Magnetization steps of spins 1 on a 9-site fragment of the body-centred cubic lattice

All 9 sites have spin s = 1. H = Σ J Sᵢ·Sⱼ over 12 bonds:
J = 1 on 1–3, 1–4, 1–5, 1–6, 2–5, 2–6, 3–7, 3–9, 4–8, 4–9, 5–9, 6–9
Bound the lowest energy E(S) of each total spin. With M the total Sᶻ, which M are provably the ground state's in H − hM?

Bounds on E(S) are rounded outwards (lower ones down, upper ones up), and the largest ε is rounded up. Gaps, steps and percentages come from the printed numbers.

The polarized state has E(9) = 12×1 = 12. A magnon Σ uᵢS⁻ᵢ lowers this by ε if εuᵢ = Σⱼ J sⱼ(uᵢ − uⱼ). Here Σⱼ J sⱼ is 4 on {1,9}, 2 on {2}, 3 on {3,4,5,6} and 1 on {7,8}, which leads to ε(ε − 2)(ε − 3)(ε − 4)(ε² − 4ε + 2)(ε³ − 11ε² + 32ε − 18) = 0. The largest ε is the top root of ε³ − 11ε² + 32ε − 18, just under 6.508. With each spin split into 2s spins 1/2, magnons are bosons whose hard cores and SᶻSᶻ repulsion (J > 0) only raise the energy, so E(9 − k) ≥ 12 − 6.508k, and ε is the saturation field.

For S = 3, split H − M into solvable pieces, whose minima add up to a lower bound. S(A) sums the spins on the sites A, and a ⊗ b → c gives the sizes of two spins and of their sum. M′ is a piece's own M:
  0.5 S₃·S₇ − 0.5M′ is least at 1 ⊗ 1 → 0: 0.5×(−2) − 0.5×0 = −1; likewise S₄·S₈
  0.1 S₃·S(1,7) − 0.2M′ is least at 1 ⊗ 2 → 1: 0.1×(−3) − 0.2×1 = −0.5; likewise S₃·S(7,9), S₄·S(1,8) and S₄·S(8,9)
  0.3 S₃·S(1,7,9) is least at 1 ⊗ 3 → 2: 0.3×(−4) = −1.2; likewise S₄·S(1,8,9)
  0.5 S(1,2)·S(5,6) − 0.5M′ is least at 2 ⊗ 2 → 0: 0.5×(−6) − 0.5×0 = −3; likewise S(2,9)·S(5,6)
  0.1 S(1,9)·S(3,4) − 0.1M′ is least at 2 ⊗ 2 → 0: 0.1×(−6) − 0.1×0 = −0.6
  0.5 S(1,9)·S(3,4,5,6) is least at 2 ⊗ 4 → 2: 0.5×(−10) = −5
Bonds in several pieces get their full J: 0.5 + 0.3 + 2×0.1 = 1 on 1–3, 3–7; 2×0.5 = 1 on 1–5, 2–5 (and bonds equivalent by symmetry). The pieces' fields total 0.5 + 2×0.2 + 0.1 = 1 on 1, 3, 4, 9; 2×0.5 = 1 on 2, 5, 6; 0.5 + 2×0.2 = 0.9 on 7, 8. The field missing on single spins costs at most 2×0.1×1 = 0.2. The sum is −2×1 − 4×0.5 − 2×1.2 − 2×3 − 0.6 − 5 − 0.2 = −18.2, so at M = S, E(S) ≥ −18.2 + S.

A moment bound minimizes ⟨H⟩ requiring only ⟨O†O⟩ ≥ 0 for spin polynomials O of a given degree (at degree 3, scalars and vectors on connected sites), and that S² acts as S(S+1) in the moments used. From degree 2 it also uses two facts about a sector's lowest state: ⟨[H, Sᵢ·Sⱼ×Sₖ]⟩ = 0, and ⟨[O, [H, O]]⟩ ≥ 0 for O = Σ c Sᵢ·Sⱼ. At S = 3 the sizes are 15 (<0.1 s), 198 (0.1 s) and 515 (0.4 s) moments. Certified bounds on E(S), with the pieces retuned for each S:
S | multiplets | magnons ≥ | pieces ≥ | degree 1 ≥ | degree 2 ≥ | degree 3 ≥ | trial ≤
8 | 8 | 5.492 | 5.142 | −6.030 | 5.466 | 5.492 | 5.493
7 | 36 | −1.016 | −0.800 | −10.610 | −0.065 | −0.012 | −0.009
6 | 111 | −7.524 | −6.000 | −14.379 | −4.606 | −4.517 | −4.508
5 | 258 | −14.032 | −10.000 | −17.442 | −8.194 | −8.059 | −8.037
4 | 468 | −20.540 | −13.334 | −19.882 | −10.924 | −10.763 | −10.718
3 | 672 | −27.048 | −15.200 | −21.760 | −12.983 | −12.834 | −12.780
2 | 750 | −33.556 | −16.000 | −23.120 | −14.456 | −14.353 | −14.312
1 | 603 | −40.064 | −16.000 | −24.001 | −15.365 | −15.325 | −15.316
0 | 232 | −46.572 | −16.000 | −22.444 | −14.764 | −14.700 | −14.689

Relative to the spectrum's width, about 12 + 15.316 = 27.316, the worst gaps to the trial energies are 117% for magnons (at S = 0), 9.6% for pieces (at S = 4), 42% for degree 1 (at S = 8), 0.75% for degree 2 (at S = 4) and 0.20% for degree 3 (at S = 3).

M = S is lowest wherever its trial energy − hS is below the lower bound − hS′ of every other spin S′. That proves these steps below saturation:
  M = 1 between h = 0 and −14.353 + 15.316 = 0.963
  M = 2 between h = −14.312 + 15.325 = 1.013 and −12.834 + 14.312 = 1.478
  M = 3 between h = −12.78 + 14.353 = 1.573 and −10.763 + 12.78 = 2.017
  M = 4 between h = −10.718 + 12.834 = 2.116 and −8.059 + 10.718 = 2.659
  M = 5 between h = −8.037 + 10.763 = 2.726 and −4.517 + 8.037 = 3.52
  M = 6 between h = −4.508 + 8.059 = 3.551 and −0.012 + 4.508 = 4.496
  M = 7 between h = −0.009 + 4.517 = 4.508 and 5.492 + 0.009 = 5.501
  M = 8 between h = 5.493 + 0.012 = 5.505 and 12 − 5.493 = 6.507
The widest of these, at 8/9 of the full M, spans 15% of the saturation field. With the upper and lower bounds swapped, the same test shows that S = 0 is never lowest at any h ≥ 0. The graph is bipartite, so Lieb–Mattis gives S = 1 at h = 0 without any numerics.